Klein–Gordon levels of a spinless particle in the Deutsch potential, from both sides

In the continuum in two dimensions (ħ = c = 1, unit mass), (E − V)²ψ = (1 − ∇²)ψ with V = −1.5(1 − e^(−4r))/r. Bound the lowest positive E for |m| = 1, |m| = 2 and |m| = 3. Errors are relative to the binding energy 1 − E.

Bounds are rounded outwards (lower ones down, upper ones up). Errors come from the printed numbers.

In each sector, and for any φ(r), completing a square gives 1 − ∇² ≥ M = 1 + φ′ + (2|m| + 1)φ/r − φ². A solution needs (E − V)² ≥ M somewhere, and V ≤ 0, so E ≥ inf L with L = V + √M. From above, a trial energy E < 1 is at or above the level once ⟨(E − V)²⟩ ≥ 1 + ⟨p²⟩ in some state, so any reduced radial function u gives E ≤ ⟨V⟩ + √(1 + ⟨p²⟩ − ⟨V²⟩ + ⟨V⟩²). From a simple start, and with coefficients from convex optimization, each step adds the term that does best and can be rounded and proved in interval arithmetic, with near ties going to the shorter formula. A few of the others, picked by rank, are compared with it, using unrounded and uncertified optima. The tables give L at a few radii, the lower bound's error, and the time to round and prove it. Errors are measured from the middle of a validated node count's interval.

Take |m| = 1.
1. With φ = 1.83 − 1.26r/√(25 + r²), M = 5.49/r − 2.3489 − 5.04/√(25 + r²) + 4.6116r/√(25 + r²) − 1.5876r²/(25 + r²) + 1.26r²/(25 + r²)^(3/2) and L ≥ 0.242, tightest at r ≈ 0.58 and 2.0.
2. Adding r e^(−10r) removes 58% of the error. That gain would be 65% as large with r/(0.0025 + r²) and 6.9% with r/(1 + r). With φ = 1.74 − 1.04r/√(25 + r²) − 19.8r e^(−10r), M = 5.22/r − 2.0276 − 4.16/√(25 + r²) + 3.6192r/√(25 + r²) − 1.0816r²/(25 + r²) + 1.04r²/(25 + r²)^(3/2) − 79.2e^(−10r) + 266.904r e^(−10r) − 41.184r²e^(−10r)/√(25 + r²) − 392.04r²e^(−20r) and L ≥ 0.264, tightest at r ≈ 0.16, 0.69 and 2.1.
3. Adding r/(1 + r²) removes 25% of the error. That gain would be 81% as large with r/√(0.25 + r²) and 19% with e^(−10r). With φ = 1.56 − r/√(25 + r²) − 15r e^(−10r) + 0.32r/(1 + r²), φ′ + 3φ/r = 4.68/r − (100 + 3r²)/(25 + r²)^(3/2) + 30(5r − 2)e^(−10r) + 0.64(2 + r²)/(1 + r²)² and L ≥ 0.268, tightest at r ≈ 0.19, 0.61 and 1.8.
4. Adding r/(0.25 + r²) removes 78% of the error. That gain would be 96% as large with r e^(−r) and 61% with r e^(−0.5r). With φ = 0.95 + 0.01r/√(25 + r²) − 5r e^(−10r) + 0.54r/(1 + r²) + 0.3864r/(0.25 + r²), φ′ + 3φ/r = 2.85/r + 0.01(100 + 3r²)/(25 + r²)^(3/2) + (50r − 20)e^(−10r) + 1.08(2 + r²)/(1 + r²)² + 6.1824(1 + 2r²)/(1 + 4r²)² and L ≥ 0.2774, tightest at r ≈ 0.25, 0.65 and 1.6.
A node count gives 0.28001 < E < 0.28002.
step | L(0.2) | L(0.53) | L(1) | L(1.8) | L(3) | error | time
1 | 0.797 | 0.244 | 0.261 | 0.244 | 0.291 | 5.3% | 0.1 s
2 | 0.292 | 0.278 | 0.277 | 0.269 | 0.289 | 2.2% | 0.2 s
3 | 0.271 | 0.272 | 0.279 | 0.269 | 0.329 | 1.7% | 0.2 s
4 | 0.2857 | 0.2785 | 0.2789 | 0.2777 | 0.2857 | 0.36% | 0.4 s
u = r^(3/2) e^(−1.5r) has ⟨p²⟩ = 9/4 = 2.25, ⟨V⟩ = −474/343 ≈ −1.38192 and ⟨V²⟩ = 14148/5929 ≈ 2.38624, so the root is about 1.66537 and E ≤ 0.2835 (0.48%). The Schrödinger level, near 0.5301 with its rest mass, is too high by about 35%.

Take |m| = 2. As V ≥ −1.5/r, N = ½ + √(4 − 2.25) ≈ 1.82288 gives E ≥ N/√(N² + 2.25) ≥ 0.7721 (2.4%).
1. With φ = 0.91, M = 4.55/r + 0.1719 and L ≥ 0.399, tightest at r ≈ 0.36 and ∞.
2. Adding r/(0.25 + r²) removes 99.7% of the error. That gain would be 99.9% as large with 1/(0.5 + r). With φ = 0.6305 + 0.64r/(0.25 + r²), M = 3.1525/r + 0.60246975 + 3.84/(0.25 + r²) − 0.80704r/(0.25 + r²) − 1.6896r²/(0.25 + r²)² and L ≥ 0.7761, tightest at r ≈ 2.0 and ∞.
3. Adding e^(−2r) removes 69% of the error. That gain would be 96% as large with r/(1 + r²). With φ = 0.6294 + 0.634r/(0.25 + r²) − 0.25e^(−2r), M = 3.147/r + 0.60385564 + 3.804/(0.25 + r²) − 0.7980792r/(0.25 + r²) − 1.669956r²/(0.25 + r²)² − 1.25e^(−2r)/r + 0.8147e^(−2r) + 0.317r e^(−2r)/(0.25 + r²) − 0.0625e^(−4r) and L ≥ 0.777, tightest at r ≈ 1.1 and 3.4.
A node count gives 0.777412 < E < 0.777413.
step | L(0.8) | L(1.8) | L(3.2) | L(5.2) | L(9) | error | time
1 | 0.622 | 0.810 | 0.794 | 0.735 | 0.656 | 170% | 30 ms
2 | 0.8028 | 0.7762 | 0.7763 | 0.7766 | 0.7767 | 0.59% | 0.1 s
3 | 0.78001 | 0.77789 | 0.77702 | 0.77726 | 0.77750 | 0.19% | 0.2 s
u = r^(5/2) e^(−0.82r) has ⟨p²⟩ = 0.6724, ⟨V⟩ ≈ −0.49098 and ⟨V²⟩ ≈ 0.29851, so the root is about 1.27081 and E ≤ 0.7799 (1.1%). u = r^2.08 e^(−0.684r) has ⟨p²⟩ ≈ 0.681910, ⟨V⟩ ≈ −0.491597 and ⟨V²⟩ ≈ 0.312526, so the root is about 1.269272 and E ≤ 0.77768 (0.12%).

Take |m| = 3. As V ≥ −1.5/r, N = ½ + √(9 − 2.25) ≈ 3.098076 gives E ≥ N/√(N² + 2.25) ≥ 0.9000531 (0.0099%).
1. With φ = 0.74, M = 5.18/r + 0.4524 and L ≥ 0.667, tightest at r ≈ 0.40 and ∞.
2. Adding r/(0.25 + r²) removes 99.9% of the error. That gain would be 99.8% as large with 1/(0.5 + r). With φ = 0.433 + 0.43r/(0.25 + r²), M = 3.031/r + 0.812511 + 3.44/(0.25 + r²) − 0.37238r/(0.25 + r²) − 1.0449r²/(0.25 + r²)² and L ≥ 0.89985, tightest at r ≈ 7.4.
3. Adding r/(1 + r²) removes 98% of the error. That gain would be 95% as large with e^(−r). With φ = 0.435767 + 0.528r/(0.25 + r²) − 0.12625r/(1 + r²), φ′ + 7φ/r = 3.050369/r + 16.896(1 + 3r²)/(1 + 4r²)² − 0.2525(4 + 3r²)/(1 + r²)² and L ≥ 0.9000593, tightest at r ≈ 7.5 and ∞.
A node count gives 0.900062975 < E < 0.900062977.
step | L(3) | L(5) | L(7.7) | L(11) | L(20) | error | time
1 | 0.976 | 0.920 | 0.866 | 0.825 | 0.768 | 233% | 30 ms
2 | 0.90145 | 0.90010 | 0.89986 | 0.90000 | 0.90042 | 0.21% | 0.1 s
3 | 0.9000644 | 0.9000605 | 0.9000593 | 0.9000596 | 0.9000600 | 0.0037% | 0.2 s
u = r^(7/2) e^(−0.49r) has ⟨p²⟩ = 0.2401, ⟨V⟩ ≈ −0.209998 and ⟨V²⟩ ≈ 0.051444, so the root is about 1.110295 and E ≤ 0.90030 (0.24%). u = r^3.11 e^(−0.437r) has ⟨p²⟩ ≈ 0.242443181, ⟨V⟩ ≈ −0.210766903 and ⟨V²⟩ ≈ 0.052922038, so the root is about 1.110830244 and E ≤ 0.90006335 (0.00037%).

Without the node counts, the best bounds above put the steps from one of these levels to the next between 0.4935 and 0.5003, and between 0.12237 and 0.12307.